SU(4) electrons at fillings 2/5, 2/3 and 4/3 of graphene's N = 2 Landau level, with Yukawa repulsion

Electrons with four degenerate flavours on the infinite plane are confined to graphene's N = 2 Landau level, with ν particles per flux quantum. Lengths are in magnetic lengths ℓ, and energies in e²/ℓ. The pair potential is v(r) = exp(−0.6r)/r, with transform v̂(k) = 2π/√(k² + 0.36). The level's form factor is F = 1 − (3/4)x + (1/16)x², with x = k². We bound ε, the least interaction energy per particle less the uniform mean field, over all flavour states, in this projected model.

Bounds are rounded outwards: lower ones and their terms down, and upper ones (the trial states' energies) up. Gaps and percentages come from the printed numbers.

The guiding centres Rⱼ have a structure factor s = ⟨|Σⱼ exp(ik·Rⱼ)|²⟩/N ≥ 0, averaged over angles and without the mean density's peak. Write x = k² and [f] = ∫s f exp(−x/2) dx. A particle has on average aₘ = 2ν − 2(−1)ᵐ + [Lₘ] ≥ 0 partners of relative angular momentum m, with Laguerre's Lₘ(x). Swapping a pair's flavours gives −(−1)ᵐ, so the SU(4) generators' structure factor, also nonnegative, has moments [Lₘ]′ = 15/2 − (5/4)aₘ for even m and −15/2 + (3/4)aₘ for odd m. With U = (1 − (3/4)x + (1/16)x²)² v̂/(4π), ε = ε₀ + [U]/2, where ε₀ = −½∫U exp(−x/2) dx = −0.19151, rounded down. Since s ≥ 0, any W ≤ U has [W] ≤ [U], and any Y ≥ 0 has [Y] ≥ 0. A certificate is a W whose moment the constraints bound from below. Interval arithmetic proves each inequality for all x > 0.

ν = 2/5.
W = 0.0646L₀ + 0.042L₂ + 0.0362L₃ + 0.0182L₄ + 0.002L₅ = 0.163 − 0.2754x + 0.2798x²/2 − 0.129x³/6 + 0.0282x⁴/24 − 0.002x⁵/120 ≤ U

x | 0.5 | 1 | 1.7 | 2.5 | 4 | 7.7 | 9.5 | 18.3
U | 0.2213 | 0.0419 | 0.0031 | 0.0694 | 0.2395 | 0.2014 | 0.0374 | 7.794
W | 0.0577 | 0.0072 | 0.0031 | 0.0572 | 0.2075 | 0.2010 | 0.0199 | 7.783

So [W] = 0.1732 − 0.326ν + 0.0646a₀ + 0.042a₂ + 0.0362a₃ + 0.0182a₄ + 0.002a₅, and ε ≥ −0.19151 + 0.02140 = −0.17011.

ν = 2/3. No short certificate was found that gains much.

ν = 4/3. No short certificate was found that gains much.

Upper bounds come from Hartree–Fock states with full flavours and one partly filled. Uniform occupation f of a flavour gives its particles fε₀. Two crystals that converged poorly are left out.

State | ν = 2/5 | ν = 2/3 | ν = 4/3
uniform occupation | −0.0766 | −0.1276 | −0.1595
stripes | −0.1325 (period 5.5) | −0.1567 (period 5.4) | −0.1741 (period 5.4)
triangular Wigner crystal | −0.1117 | −0.1518 (of holes) | −0.1716
triangular crystal of 2-particle bubbles | −0.1370 | −0.1617 (of holes) | −0.1766
triangular crystal of 3-particle bubbles | −0.1287 | −0.1512 (of holes) | −0.1713
triangular crystal of 4-particle bubbles | −0.1110 | – | –

Optimized lower bounds follow, first from the pair constraints up to a given m, and last with one group of them left out.

Constraints | ν = 2/5 | ν = 2/3 | ν = 4/3 | Time
s ≥ 0 alone | −0.1916 | −0.1916 | −0.1916 | –
m ≤ 1 | −0.1916 | −0.1916 | −0.1916 | 0.04 s
m ≤ 3 | −0.1854 | −0.1916 | −0.1916 | 0.05 s
m ≤ 5 | −0.1701 | −0.1916 | −0.1916 | 0.08 s
m ≤ 7 | −0.1701 | −0.1914 | −0.1916 | 0.1 s
m ≤ 11 | −0.1700 | −0.1914 | −0.1916 | 0.1 s
m ≤ 15 | −0.1700 | −0.1914 | −0.1916 | 0.2 s
m ≤ 19 | −0.1700 | −0.1914 | −0.1916 | 0.3 s
m ≤ 18 without aₘ ≥ 0 | −0.1916 | −0.1916 | −0.1916 | –
m ≤ 19 without the flavour channel | −0.1700 | −0.1914 | −0.1916 | –

With gaps relative to the best trial energy:
At ν = 2/5, −0.1700 ≤ ε ≤ −0.1370 (24%); at maximal polarization, the pair constraints of the one partly filled flavour give ε ≥ −0.1679.
At ν = 2/3, −0.1914 ≤ ε ≤ −0.1617 (18%); at maximal polarization, the pair constraints of the one partly filled flavour give ε ≥ −0.1746.
At ν = 4/3, −0.1916 ≤ ε ≤ −0.1766 (8.5%); at maximal polarization, the pair constraints of the one partly filled flavour give ε ≥ −0.1831.

The first amplitudes at the relaxations' optima are uncertified, and 0 means under 0.0005. They're left out for ν = 2/3 and ν = 4/3.

m | 0 | 1 | 2 | 3 | 4 | 5 | 6 | 7
pseudopotential Vₘ | 0.238 | 0.123 | 0.138 | 0.109 | 0.0720 | 0.0400 | 0.0264 | 0.0186
ν = 2/5: aₘ with pair constraints | 0 | 1.12 | 0 | 0 | 0 | 0 | 4.41 | 2.29
in the best trial state | 0 | 1.14 | 0 | 0.86 | 0 | 1.68 | 0 | 2.06